The spinless Salpeter equation for a particle of mass 1 in a cored logarithmic potential

In the continuum in three dimensions (ħ = c = 1), H = √(p² + 1) + V(r), with V = 2 ln(1 + r²). Bound the lowest level E for ℓ = 0, 1 and 3. Gaps are relative to the kinetic energy, without the rest mass.

Bounds are rounded outwards (lower ones down, upper ones up). Gaps and other percentages come from the printed numbers.

Two local substitutes for the root give lower bounds. One is Herbst's inequality, which in the sector ℓ is |p| ≥ C/r with C = 2Γ(ℓ/2 + 1)²/Γ(ℓ/2 + ½)². It's applied after √(p² + 1) ≥ s|p| + √(1 − s²) for any s in [0, 1]. The other uses that the square root is operator monotone: for any φ(r), 1 + p² ≥ M = 1 + φ′ + (2ℓ + 2)φ/r − φ², so H ≥ V + √M if M ≥ 0. From above, the root lies below each tangent (1 + p² + μ²)/(2μ), which gives a Schrödinger operator, and Ritz's method can take it exactly in momentum space. All bounds are proved in interval arithmetic. Brackets show the gap to the best bound on the other side.

For ℓ = 0, where the kinetic energy is about 0.959 (uncertified):
- With C = 2/π and s = 0.77, V + 0.77C/r ≥ 1.4195, with its minimum at r ≈ 0.54, and the mass adds about 0.6380, so E ≥ 2.057 (89%).
- φ = 3r/(1 + r²) gives M = 1 + 9/(1 + r²) − 15r²/(1 + r²)² and E ≥ 2.690 (23%), tightest at r ≈ 0.88.
- φ = 1.8r/(1 + r²) + 3r/(4 + r²) gives M = 1 + 5.4/(1 + r²) + 9/(4 + r²) − 6.84r²/(1 + r²)² − 10.8r²/((1 + r²)(4 + r²)) − 15r²/(4 + r²)² and E ≥ 2.788 (13%), tightest at r ≈ 0.72.
- The best φ solves a Klein–Gordon problem: a validated node count shows 1 + p² ≥ max(2.853 − V, 0)², so E ≥ 2.853 (6.5%).
- The nonrelativistic tangent μ = 1 adds 1 to the level of p²/2 + V, at most 2.3390, so E ≤ 3.339 (51%).
- The tangent μ = 1.99 adds about 1.2463 to the level of p²/3.98 + V, at most 1.7654, so E ≤ 3.012 (17%).
- The radial function e^(−1.9r) has ⟨V⟩ ≈ 1.0124 and ⟨p²⟩ = 3.61, so Jensen's inequality would put its kinetic term below 2.1471. Its momentum density, ∝ p²/(p² + 3.61)⁴, gives about 1.9559, so E ≤ 2.969 (12%).
- Polynomials of 4, 6 and 8 terms times e^(−4r) give E ≤ 2.91555, 2.91492 and 2.91491 (3.3 s).
So 2.853 ≤ E ≤ 2.91491, a gap of 6.5%. The last Ritz step gained under 0.1% of that.

For ℓ = 1, where the kinetic energy is about 1.40 (uncertified):
- With C = π/2 and s = 0.89, V + 0.89C/r ≥ 2.732, with its minimum at r ≈ 0.84, and the mass adds about 0.456, so E ≥ 3.18 (48%).
- φ = 12/(5 + r) gives M = 1 + 48/(r(5 + r)) − 156/(5 + r)² and E ≥ 3.54 (23%), tightest at r ≈ 0.94.
- φ = 13.8/(5 + r) − 2.7e^(−2r) gives M = 1 + 55.2/(r(5 + r)) − 204.24/(5 + r)² − 10.8e^(−2r)/r + 5.4e^(−2r) + 74.52e^(−2r)/(5 + r) − 7.29e^(−4r) and E ≥ 3.69 (12%), tightest at r ≈ 0.97.
- The best φ gives E ≥ 3.818 (2.7%).
- The nonrelativistic tangent μ = 1 adds 1 to the level of p²/2 + V, at most 3.5522, so E ≤ 4.553 (53%).
- The tangent μ = 2.4 adds about 1.4083 to the level of p²/4.8 + V, at most 2.5453, so E ≤ 3.954 (9.7%).
- The radial function r e^(−2.4r) has ⟨V⟩ ≈ 1.4640 and ⟨p²⟩ = 5.76, so Jensen's inequality would put its kinetic term below 2.6000. Its momentum density, ∝ p⁴/(p² + 5.76)⁶, gives about 2.4262, so E ≤ 3.891 (5.2%).
- Polynomials of 4, 6 and 8 terms times r e^(−4r) give E ≤ 3.85583, 3.85538 and 3.85538 (3.6 s).
So 3.818 ≤ E ≤ 3.85538, a gap of 2.7%. The last Ritz step gained under 0.1% of that.

For ℓ = 3, where the kinetic energy is about 2.00 (uncertified):
- With C = 9π/8 and s = 0.94, V + 0.94C/r ≥ 4.534, with its minimum at r ≈ 1.3, and the mass adds about 0.341, so E ≥ 4.87 (22%).
- φ = 3.83r e^(−0.5r) gives M = 1 + 34.47e^(−0.5r) − 1.915r e^(−0.5r) − 14.6689r²e^(−r) and E ≥ 5.283 (1.7%), tightest at r ≈ 1.5.
- φ = 4.1r e^(−0.5r) − 0.552r e^(−r) gives M = 1 + 36.9e^(−0.5r) − 2.05r e^(−0.5r) − 4.968e^(−r) + 0.552r e^(−r) − 16.81r²e^(−r) + 4.5264r²e^(−1.5r) − 0.304704r²e^(−2r) and E ≥ 5.297 (0.97%), tightest at r ≈ 1.0 and 1.9.
- The best φ gives E ≥ 5.300 (0.82%).
- The nonrelativistic tangent μ = 1 adds 1 to the level of p²/2 + V, at most 5.3996, so E ≤ 6.400 (55%).
- The tangent μ = 3 adds about 1.6667 to the level of p²/6 + V, at most 3.7373, so E ≤ 5.404 (5.2%).
- The radial function r³ e^(−3r) has ⟨V⟩ ≈ 2.3056 and ⟨p²⟩ = 9, so Jensen's inequality would put its kinetic term below 3.1623. Its momentum density, ∝ p⁸/(p² + 9)¹⁰, gives about 3.0259, so E ≤ 5.332 (1.6%).
- Polynomials of 4, 6 and 8 terms times r³ e^(−3r) give E ≤ 5.31656, 5.31641 and 5.31634 (3.8 s).
So 5.300 ≤ E ≤ 5.31634, a gap of 0.82%. The last Ritz step gained 0.43% of that.

The step from ℓ = 0 to ℓ = 1 is therefore between 0.903 and 1.003.